Bounds on C₃¹⁶⁺ (equilateral triangle, R = 0.3 bohr) carried over from other molecules

Two electrons move in the continuum around fixed nuclei: C(1), C(2) and C(3) form an equilateral triangle of side R, where R = 0.3. In atomic units Ĥ = h₁ + h₂ + 1/r₁₂, with h = −∇²/2 − 6/r_C(1) − 6/r_C(2) − 6/r_C(3). Energies omit the nuclear repulsion, 3·36/0.3 = 360. The point group is D3h, with C(1) at (0.17, 0, 0), C(2) at (−0.09, 0.15, 0) and C(3) at (−0.09, −0.15, 0). How well do certified results for other charges and sizes bound the energy E of its lowest singlet and triplet, with no new integral?

Bounds are rounded outwards (lower ones down, upper ones up), with L/κ and its weighted sum rounded down and the cost of missing charge up. Percentages come from the printed numbers.

Let another molecule have the certified lower bound L, and fit on some of these centres when enlarged κ times. Scaling gives κT − ΣZ/r + 1/r₁₂ ≥ L/κ with its charges Z, where T is the kinetic energy. Averaging over equivalent placings shares those charges out. From a library of solved molecules of comparable charge and size, a linear program picks some, with weights w that use no more repulsion than Ĥ has (Σw ≤ 1), and leave a share t = 1 − Σwκ ≥ 0 of T. If charges totalling z are missing once w is rounded down, they and tT are bounded like a hydrogenic atom, which costs z²/t for singlets and 5z²/(8t) for triplets. Then E is at least Σ wL/κ less that cost. Each row names a molecule, its charges and the centres that it is put on, and κ is the first two centres' distance here over that in the molecule (rounded up if irrational).

singlets of diatomics | L | κ | Z at C(1) | L/κ | w
F₂¹⁶⁺ (9, 9) on C(1), C(2) | −163.698 | 0.3/0.25 = 1.2 | 6 | −136.415 | 5/9
F₂¹⁶⁺ (9, 9) on C(1), C(2) | −131.180 | 0.3/0.4 = 0.75 | 6 | −174.907 | 4/9
weighted sum |  | 1 | 6 | −153.5226 | 1

No charge is missing, so E ≥ −153.5226.

singlets of up to three centres | L | κ | Z at C(1) | L/κ | w
B₃¹³⁺ (5, 5, 5) on C(1), C(2), C(3) | −82.529 | 0.3/0.4 = 0.75 | 5 | −110.039 | 0.526
B₃¹³⁺ (5, 5, 5) on C(1), C(2), C(3) | −63.712 | 0.3/0.6 = 0.5 | 5 | −127.424 | 0.473
weighted sum |  | 0.631 | 4.995 | −118.1521 | 0.999

With z = 3·1.005 and t = 0.369, E ≥ −118.1521 − 24.6348 = −142.7869. From above, the library's best singlet trial function for this shape, that of B₃¹³⁺ (5, 5, 5) on C(1), C(2), C(3), with κ = 0.75, has T ≤ 31.551, 1/r₁₂ ≤ 3.276 and Σ1/r ≥ 7.823 at C(1)/C(2)/C(3), so E ≤ 31.551/0.75² + (3.276 − 18·7.823)/0.75 ≤ −127.293.

triplets of diatomics | L | κ | Z at C(1) | L/κ | w
F₂¹⁶⁺ (9, 9) on C(1), C(2) | −136.442 | 0.3/0.25 = 1.2 | 6 | −113.702 | 5/9
F₂¹⁶⁺ (9, 9) on C(1), C(2) | −121.875 | 0.3/0.4 = 0.75 | 6 | −162.500 | 4/9
weighted sum |  | 1 | 6 | −135.3900 | 1

No charge is missing, so E ≥ −135.3900.

triplets of up to three centres | L | κ | Z at C(1) | L/κ | w
B₃¹³⁺ (5, 5, 5) on C(1), C(2), C(3) | −68.636 | 0.3/0.4 = 0.75 | 5 | −91.515 | 0.986
B₃¹³⁺ (5, 5, 5) on C(1), C(2), C(3) | −57.098 | 0.3/0.6 = 0.5 | 5 | −114.196 | 0.013
weighted sum |  | 0.746 | 4.995 | −91.7184 | 0.999

With z = 3·1.005 and t = 0.254, E ≥ −91.7184 − 22.3677 = −114.0861. From above, the library's best triplet trial function for this shape, that of B₃¹³⁺ (5, 5, 5) on C(1), C(2), C(3), with κ = 0.75, has T ≤ 39.120, 1/r₁₂ ≤ 2.157 and Σ1/r ≥ 7.327 at C(1)/C(2)/C(3), so E ≤ 39.120/0.75² + (2.157 − 18·7.327)/0.75 ≤ −103.425.

Solving this system directly shows the losses. In brackets is each bound's distance from the direct upper bound, relative to the ionization energy (the ion's ground energy, from a separate trial function, less this level's upper bound: −65.962 + 127.581 = 61.619 for ¹A₁′, −65.962 + 103.886 = 37.924 for ³E′):

spin | direct enclosure | direct, without electron repulsion | carried lower bounds | carried upper bound
singlet | [−127.581770, −127.581751] | −131.932 (7.1%) | −153.5226 (42%), −142.7869 (25%) | −127.293 (0.47%)
triplet | [−103.886792, −103.886237] | −106.657 (7.3%) | −135.3900 (83%), −114.0861 (27%) | −103.425 (1.2%)

The carried bounds alone put the triplet at least 13.2069 above the singlet.